Bazley against Temple for masses 1.2, 1 and 50 and charges −1, −1 and 10

In the 3D continuum (ħ = 1), three particles with masses 1.2, 1 and 50 and charges −1, −1 and 10 have
H = 5p₁²/12 + p₂²/2 + p₃²/100 + 1/r₁₂ − 10/r₁₃ − 10/r₂₃.
E is the bottom of the spectrum at zero total momentum.

Final and intermediate bounds are rounded outwards (lower ones down, upper ones up), with the masses around a fixed centre rounded up. Gaps come from the printed bounds.

1. Bazley's projection. Since p₃² = (p₁ + p₂)² = p₁²/5 − p₂²/4 + (5/4)(0.8p₁ + p₂)², the kinetic energy is at least that of masses 1.20 and 1.01 around a fixed centre. Without 1/r₁₂ the ground state is exp(−12r₁₃ − 10.1r₂₃), at −60 − 101/2 = −221/2, and the next level is 303/8 higher. That alone gives E ≥ −110.5. The bare ground state has ⟨r₁₂⟩ = 3/24 + 3/20.2 − (3·12² + 7·12·10.1 + 3·10.1²)/(2·22.1³) ≤ 0.2001, so by Cauchy–Schwarz 1/r₁₂ is at least 1/0.2001 times its projector. That lifts this one state and leaves the next level where it is.
E ≥ −221/2 + min(1/0.2001, 303/8) ≥ −105.503. It also shows that H's second level is at least −72.625.

2. Unscreened exponents. For ψ = exp(−11.7r₁₃ − 9.8r₂₃),
Hψ/ψ = −107.3868 − 0.016/r₁₃ − 0.004/r₂₃ + 1/r₁₂ − 2.2932·cos θ, with θ the angle at 3.
1/r₁₃ has mean and standard deviation 11.7, and 1/r₂₃ has 9.8; cos θ has mean 0 and variance 1/3. These are independent. Particle 2's cloud has the potential 1/r − (9.8 + 1/r)e^(−19.6r), and ⟨1/r₁₂²⟩ = ∫k dk/((1 + k²/547.56)(1 + k²/384.16))².
⟨1/r₁₂⟩ = 11.7·9.8·(11.7² + 3·11.7·9.8 + 9.8²)/21.5³ ≈ 6.65587
⟨1/r₁₂²⟩ = 2·114.66²·232.93/40.85² − 8·114.66⁴·ln(11.7/9.8)/40.85³ ≈ 75.7244, so Var(1/r₁₂) ≈ 31.424
⟨1/(r₁₂r₁₃)⟩ = 11.7²·9.8·31.3/21.5² ≈ 90.8375, so their covariance is about 12.964
⟨1/(r₁₂r₂₃)⟩ = 9.8²·11.7·33.2/21.5² ≈ 80.7048, so their covariance is about 15.477
⟨cos θ/r₁₂⟩ = 114.66²/21.5³ ≈ 1.3228
H's mean is −107.3868 − 0.016·11.7 − 0.004·9.8 + 6.65587, between −100.958 and −100.957, so E ≤ −100.957. Its variance, about (0.016·11.7)² + (0.004·9.8)² + 2.2932²/3 + 31.424 − 0.032·12.964 − 0.008·15.477 − 4.5864·1.3228, is at most 26.61.
Temple's inequality, mean − variance/(second level − mean), gives E ≥ −100.958 − 26.61/(100.957 − 72.625) ≥ −101.898.

3. Screened exponents. For ψ = exp(−11.4r₁₃ − 9.4r₂₃),
Hψ/ψ = −100.5132 − 0.272/r₁₃ − 0.412/r₂₃ + 1/r₁₂ − 2.1432·cos θ.
1/r₁₃ has mean and standard deviation 11.4, and 1/r₂₃ has 9.4.
⟨1/r₁₂⟩ = 11.4·9.4·(11.4² + 3·11.4·9.4 + 9.4²)/20.8³ ≈ 6.42800
⟨1/r₁₂²⟩ = 2·107.16²·218.32/41.6² − 8·107.16⁴·ln(11.4/9.4)/41.6³ ≈ 70.6484, so Var(1/r₁₂) ≈ 29.329
⟨1/(r₁₂r₁₃)⟩ = 11.4²·9.4·30.2/20.8² ≈ 85.2742, so their covariance is about 11.995
⟨1/(r₁₂r₂₃)⟩ = 9.4²·11.4·32.2/20.8² ≈ 74.9704, so their covariance is about 14.547
⟨cos θ/r₁₂⟩ = 107.16²/20.8³ ≈ 1.2761
H's mean is −100.5132 − 0.272·11.4 − 0.412·9.4 + 6.42800, between −101.059 and −101.058, so E ≤ −101.058. Its variance, about (0.272·11.4)² + (0.412·9.4)² + 2.1432²/3 + 29.329 − 0.544·11.995 − 0.824·14.547 − 4.2864·1.2761, is at most 31.50.
Temple's inequality gives E ≥ −101.059 − 31.50/(101.058 − 72.625) ≥ −102.167.

4. Retuned exponents, aimed at Temple's bound. For ψ = exp(−11.6r₁₃ − 9.7r₂₃),
Hψ/ψ = −632389/6000 − 38/(375r₁₃) − 0.106/r₂₃ + 1/r₁₂ − 2.2504·cos θ.
1/r₁₃ has mean and standard deviation 11.6, and 1/r₂₃ has 9.7.
⟨1/r₁₂⟩ = 11.6·9.7·(11.6² + 3·11.6·9.7 + 9.7²)/21.3³ ≈ 6.59278
⟨1/r₁₂²⟩ = 2·112.52²·228.65/40.47² − 8·112.52⁴·ln(11.6/9.7)/40.47³ ≈ 74.2979, so Var(1/r₁₂) ≈ 30.833
⟨1/(r₁₂r₁₃)⟩ = 11.6²·9.7·31/21.3² ≈ 89.1847, so their covariance is about 12.708
⟨1/(r₁₂r₂₃)⟩ = 9.7²·11.6·32.9/21.3² ≈ 79.1477, so their covariance is about 15.198
⟨cos θ/r₁₂⟩ = 112.52²/21.3³ ≈ 1.3101
H's mean is −632389/6000 − (38/375)·11.6 − 0.106·9.7 + 6.59278, between −101.010 and −101.009, so E ≤ −101.009. Its variance, about ((38/375)·11.6)² + (0.106·9.7)² + 2.2504²/3 + 30.833 − (76/375)·12.708 − 0.212·15.198 − 4.5008·1.3101, is at most 23.27.
Temple's inequality gives E ≥ −101.010 − 23.27/(101.009 − 72.625) ≥ −101.830.

Result: −101.830 ≤ E ≤ −101.058. Relative to the trial state's total binding, 101.058, the gaps are 9.3% (no repulsion), 4.4% (Bazley), 0.83% (Temple, unscreened exponents), 1.1% (Temple, screened exponents) and 0.76% (Temple, retuned exponents). A large basis gives −101.103 (uncertified), 0.727 above the lower bound and 0.045 below the upper. By Eckart's inequality, the ground state's weight in exp(−11.4r₁₃ − 9.4r₂₃) is at least (101.058 − 72.625)/(101.830 − 72.625) ≥ 0.973.

Second case. Three particles with masses 1.2, 1 and 50 and charges −3/4, −1 and 10 have
H = 5p₁²/12 + p₂²/2 + p₃²/100 + 3/(4r₁₂) − 15/(2r₁₃) − 10/r₂₃.

1. Bazley's projection. Dropping p₃²/100 leaves the masses 1.2 and 1 around a fixed centre. Without 3/(4r₁₂) the ground state is exp(−9r₁₃ − 10r₂₃), at −135/4 − 50 = −335/4, and the next level is 405/16 higher. That alone gives E ≥ −83.75. The bare ground state has ⟨r₁₂⟩ = 3/18 + 3/20 − (3·9² + 7·9·10 + 3·10²)/(2·19³) ≤ 0.2312, so by Cauchy–Schwarz 3/(4r₁₂) is at least (3/4)/0.2312 times its projector.
E ≥ −335/4 + min((3/4)/0.2312, 405/16) ≥ −80.507. It also shows that H's second level is at least −58.438.

2. Unscreened exponents. For ψ = exp(−8.79r₁₃ − 9.8r₂₃),
Hψ/ψ = −81.946416 + 0.0008/r₁₃ − 0.004/r₂₃ + 3/(4r₁₂) − 1.72284·cos θ, with θ the angle at 3.
1/r₁₃ has mean and standard deviation 8.79, and 1/r₂₃ has 9.8; cos θ has mean 0 and variance 1/3. These are independent. Particle 2's cloud has the potential 1/r − (9.8 + 1/r)e^(−19.6r), and ⟨1/r₁₂²⟩ = ∫k dk/((1 + k²/309.0564)(1 + k²/384.16))².
⟨1/r₁₂⟩ = 8.79·9.8·(8.79² + 3·8.79·9.8 + 9.8²)/18.59³ ≈ 5.78881
⟨1/r₁₂²⟩ = 2·86.142²·173.3041/18.7759² − 8·86.142⁴·ln(9.8/8.79)/18.7759³ ≈ 57.2247, so Var(1/r₁₂) ≈ 23.714
⟨1/(r₁₂r₁₃)⟩ = 8.79²·9.8·28.39/18.59² ≈ 62.2029, so their covariance is about 11.319
⟨1/(r₁₂r₂₃)⟩ = 9.8²·8.79·27.38/18.59² ≈ 66.8830, so their covariance is about 10.153
⟨cos θ/r₁₂⟩ = 86.142²/18.59³ ≈ 1.1550
H's mean is −81.946416 + 0.0008·8.79 − 0.004·9.8 + (3/4)·5.78881, between −77.637 and −77.636, so E ≤ −77.636. Its variance, about (0.0008·8.79)² + (0.004·9.8)² + 1.72284²/3 + (9/16)·23.714 + 0.0012·11.319 − 0.006·10.153 − 2.58426·1.1550, is at most 11.30.
Temple's inequality, mean − variance/(second level − mean), gives E ≥ −77.637 − 11.30/(77.636 − 58.438) ≥ −78.226.

3. Screened exponents. For ψ = exp(−8.5r₁₃ − 9.6r₂₃),
Hψ/ψ = −145928/1875 − 37/(150r₁₃) − 0.208/r₂₃ + 3/(4r₁₂) − 1.632·cos θ.
1/r₁₃ has mean and standard deviation 8.5, and 1/r₂₃ has 9.6.
⟨1/r₁₂⟩ = 8.5·9.6·(8.5² + 3·8.5·9.6 + 9.6²)/18.1³ ≈ 5.63120
⟨1/r₁₂²⟩ = 2·81.6²·164.41/19.91² − 8·81.6⁴·ln(9.6/8.5)/19.91³ ≈ 54.1590, so Var(1/r₁₂) ≈ 22.449
⟨1/(r₁₂r₁₃)⟩ = 8.5²·9.6·27.7/18.1² ≈ 58.6451, so their covariance is about 10.780
⟨1/(r₁₂r₂₃)⟩ = 9.6²·8.5·26.6/18.1² ≈ 63.6042, so their covariance is about 9.5447
⟨cos θ/r₁₂⟩ = 81.6²/18.1³ ≈ 1.1229
H's mean is −145928/1875 − (37/150)·8.5 − 0.208·9.6 + (3/4)·5.63120, between −77.699 and −77.698, so E ≤ −77.698. Its variance, about ((37/150)·8.5)² + (0.208·9.6)² + 1.632²/3 + (9/16)·22.449 − 0.37·10.780 − 0.312·9.5447 − 2.448·1.1229, is at most 12.19.
Temple's inequality gives E ≥ −77.699 − 12.19/(77.698 − 58.438) ≥ −78.332.

4. Retuned exponents, aimed at Temple's bound. For ψ = exp(−8.7r₁₃ − 9.7r₂₃),
Hψ/ψ = −80.2803 − 0.076/r₁₃ − 0.106/r₂₃ + 3/(4r₁₂) − 1.6878·cos θ.
1/r₁₃ has mean and standard deviation 8.7, and 1/r₂₃ has 9.7.
⟨1/r₁₂⟩ = 8.7·9.7·(8.7² + 3·8.7·9.7 + 9.7²)/18.4³ ≈ 5.72963
⟨1/r₁₂²⟩ = 2·84.39²·169.78/18.4² − 8·84.39⁴·ln(9.7/8.7)/18.4³ ≈ 56.0607, so Var(1/r₁₂) ≈ 23.232
⟨1/(r₁₂r₁₃)⟩ = 8.7²·9.7·28.1/18.4² ≈ 60.9370, so their covariance is about 11.089
⟨1/(r₁₂r₂₃)⟩ = 9.7²·8.7·27.1/18.4² ≈ 65.5234, so their covariance is about 9.9460
⟨cos θ/r₁₂⟩ = 84.39²/18.4³ ≈ 1.1432
H's mean is −80.2803 − 0.076·8.7 − 0.106·9.7 + (3/4)·5.72963, between −77.673 and −77.672, so E ≤ −77.672. Its variance, about (0.076·8.7)² + (0.106·9.7)² + 1.6878²/3 + (9/16)·23.232 − 0.114·11.089 − 0.159·9.9460 − 2.5317·1.1432, is at most 9.773.
Temple's inequality gives E ≥ −77.673 − 9.773/(77.672 − 58.438) ≥ −78.182.

Result: −78.182 ≤ E ≤ −77.698. Relative to the trial state's total binding, 77.698, the gaps are 7.8% (no repulsion), 3.6% (Bazley), 0.68% (Temple, unscreened exponents), 0.82% (Temple, screened exponents) and 0.62% (Temple, retuned exponents). A large basis gives −77.723 (uncertified). By Eckart's inequality, the ground state's weight in exp(−8.5r₁₃ − 9.6r₂₃) is at least (77.698 − 58.438)/(78.182 − 58.438) ≥ 0.975.